Moment hierarchy for the spin-1/2 XXZ model on the bilayer triangular lattice, J = (1, 1), Δ = 1.5

Spins 1/2 with Pauli matrices X, Y, Z sit on the infinite bilayer triangular lattice. Its 2D cell has two sites (A1, A2), and A1(1,0) is A1 shifted by (1,0) cells. Each cell's seven bonds form two symmetry classes:
class 1, J₁ = 1: A1–A1(1,0), A1–A1(0,1), A1–A1(1,−1), A2–A2(1,0), A2–A2(0,1), A2–A2(1,−1) (in a layer, making separate nets)
class 2, J₂ = 1: A1–A2 (rungs, making dimers)
H = Σ J (XᵢXⱼ + YᵢYⱼ + Δ ZᵢZⱼ) counts each bond once, with Δ = 1.5. Bound the ground-state energy per site, e.

Bounds and proved ranges are rounded outwards (lower ends down, upper ends up). Gaps and percentages come from the printed numbers.

Let t₁, t₂ be the means of ⟨XX + YY⟩ over each class and z₁, z₂ those of ⟨ZZ⟩ over each class. Then e = 3t₁ + 0.5 t₂ + 4.5 z₁ + 0.75 z₂. Averaged over spin rotations about z, a bond has ⟨XX⟩ = ⟨YY⟩ = t/2. One bond splits into blocks with ZZ = −1 and 1, with levels −3.5, 0.5, 1.5. Term by term, e ≥ −(7/2) × 3.5 = −12.2500.

Any state bounds e from above. These repeat a unit along the given cell vectors, perhaps with commuting or disjoint gates on top, so that interval arithmetic can evaluate them on the infinite lattice.
optimized unit | repeated by | e ≤
six unentangled spins | (1,1) (1,−2) | −2.5476
six spins with 21 commuting gates exp(−iθSᶻSᶻ), one a bond, in local axes | (1,1) (1,−2) | −3.0624
one 16-site and one 2-site cluster | (3,0) (0,3) | −2.9869
one 12-site cluster joined by three 4-site gates | (3,−3) (1,1) | −3.1277

The matrix ⟨P†Q⟩ over any list of operators is positive semidefinite in every state. A ground state averaged over symmetries keeps its energy, so entries can be equated under translations and 24 point operations, and many vanish or coincide by spin symmetries and time reversal. Optimizing over the remaining entries, or moments, is a semidefinite program, whose dual certificate is verified in interval arithmetic. The list is centred on A1, with 1 included, and reach is the sum of an operator's sites' distances from the centre, in bonds. For example, with A1, A1(1,0), A2, A1(−1,0) as sites 0 to 3, the matrix's real part includes
P \ Q | X₀ | X₁ | X₂ | iZ₀Y₂ | iZ₀Y₃
X₀ | 1 | (1/2)t₁ | (1/2)t₂ | (1/2)t₂ | (1/2)t₁
X₁ | (1/2)t₁ | 1 | ⟨X₁X₂⟩ | 0 | 0
X₂ | (1/2)t₂ | ⟨X₁X₂⟩ | 1 | −z₂ | 0
iZ₀Y₂ | (1/2)t₂ | 0 | −z₂ | 1 | ⟨X₁X₂⟩
iZ₀Y₃ | (1/2)t₁ | 0 | 0 | ⟨X₁X₂⟩ | 1

rung | operators added (how many) | moments | e ≥ | relative gap to −3.1277 | uncertified t₁, t₂, z₁, z₂ | seconds
1 | X, Y, Z to reach 1 (24); H's own bond strings to reach 1 (21) | 10 | −4.3410 | 39% | −0.55, −0.95, −0.38, −0.70 | <0.1
2 | X, Y, Z to reach 2 (78); H's own bond strings to reach 2 (39) | 50 | −4.3087 | 38% | −0.59, −1.12, −0.33, −0.64 | <0.1
3 | other Pauli strings on bonds to reach 2 (78) | 71 | −3.7882 | 21% | −0.44, −0.90, −0.33, −0.68 | <0.1
4 | products of spins two steps apart to reach 2 (297) | 393 | −3.6734 | 17% | −0.42, −0.95, −0.32, −0.69 | 0.5
5 | three-spin products to reach 2 (567) | 393 | −3.6284 | 16% | −0.44, −0.98, −0.29, −0.67 | 0.9
6 | X, Y, Z to reach 4 (294); H's own bond strings to reach 4 (183); other Pauli strings on bonds to reach 4 (366); products of spins two steps apart to reach 3 (621) | 3304 | −3.4884 | 12% | −0.40, −0.93, −0.29, −0.68 | 33
Three-spin products live on connected triples.

Starting from rung 5's −3.6284, each group of operators is either dropped or extended by one shell, and the extensions' gains were used to choose rung 6:
operators | e ≥ if dropped | next reach (how many) | moments | e ≥ if extended
X, Y, Z | −3.6284 | 3 (168) | 948 | −3.5780
H's own bond strings | −3.6284 | 3 (129) | 667 | −3.5842
other Pauli strings on bonds | −3.6284 | 3 (258) | 708 | −3.5360
products of spins two steps apart | −3.6846 | 3 (621) | 1049 | −3.5710
three-spin products | −3.6734 | not run | – | –
Dropping products of spins two steps apart costs most, 0.0562 or 11% of that rung's gap. Of the extensions that were run, that of other Pauli strings on bonds gains most, 0.0924 or 18% of that rung's gap. Adding other Pauli strings on bonds gained 0.5205 at first, but none of that is lost by dropping them now.

Rung 6 raises the −12.2500 found by hand to −3.4884, with a separate certificate that isn't printed. So −3.4884 ≤ e ≤ −3.1277, which is 0.5801 to 0.9408 below the unentangled state's −2.5476. Diagonalizing 16 sites with periods (3,−2) (1,2) gives an uncertified −2.9977, which the upper bound rules out for the infinite lattice. Minimizing and maximizing a mean under rung 5 and e ≤ −3.1277 bounds it too.
symmetry-averaged mean | rung 6, uncertified | best trial state | proved range
t₁ | −0.399 | −0.314 | −0.592 to −0.112
t₂ | −0.928 | −0.900 | −1.713 to 0.309
z₁ | −0.292 | −0.270 | not run
z₂ | −0.681 | −0.698 | −0.982 to 0.094
XX on A1–A2(1,0) (2 steps) | 0.112 | not run | −0.103 to 0.253
XX on A1–A1(1,1) (2 steps) | 0.142 | not run | −0.150 to 0.470
XX on A1–A2(1,1) (3 steps) | −0.153 | not run | −0.567 to 0.443
XX on A1–A2(2,0) (3 steps) | 0.040 | not run | not run
XX on A1–A2(2,1) (4 steps) | 0.084 | not run | not run

At other values of Δ, rung 5 and a state with commuting gates, its repeating unit and angles chosen afresh for each row, give these bounds, beside the rung's uncertified means:
Δ | e ≥ | e ≤ | relative gap | t₁ | t₂ | z₁ | z₂ | XX on A1–A2(1,0)
0 | −2.2957 | −2.1009 | 9.3% | −0.54 | −1.33 | −0.12 | −0.39 | 0.24
0.5 | −2.6240 | −2.2859 | 15% | −0.55 | −1.23 | −0.18 | −0.42 | 0.22
1 | −3.0553 | −2.5237 | 21% | −0.50 | −1.09 | −0.25 | −0.55 | 0.17
2 | −4.2554 | −3.6600 | 16% | −0.40 | −0.95 | −0.31 | −0.72 | 0.12
2.5 | −4.9108 | −4.3077 | 14% | −0.37 | −0.94 | −0.32 | −0.77 | 0.11
3.5 | −6.2760 | −5.5574 | 13% | −0.31 | −0.95 | −0.32 | −0.84 | 0.09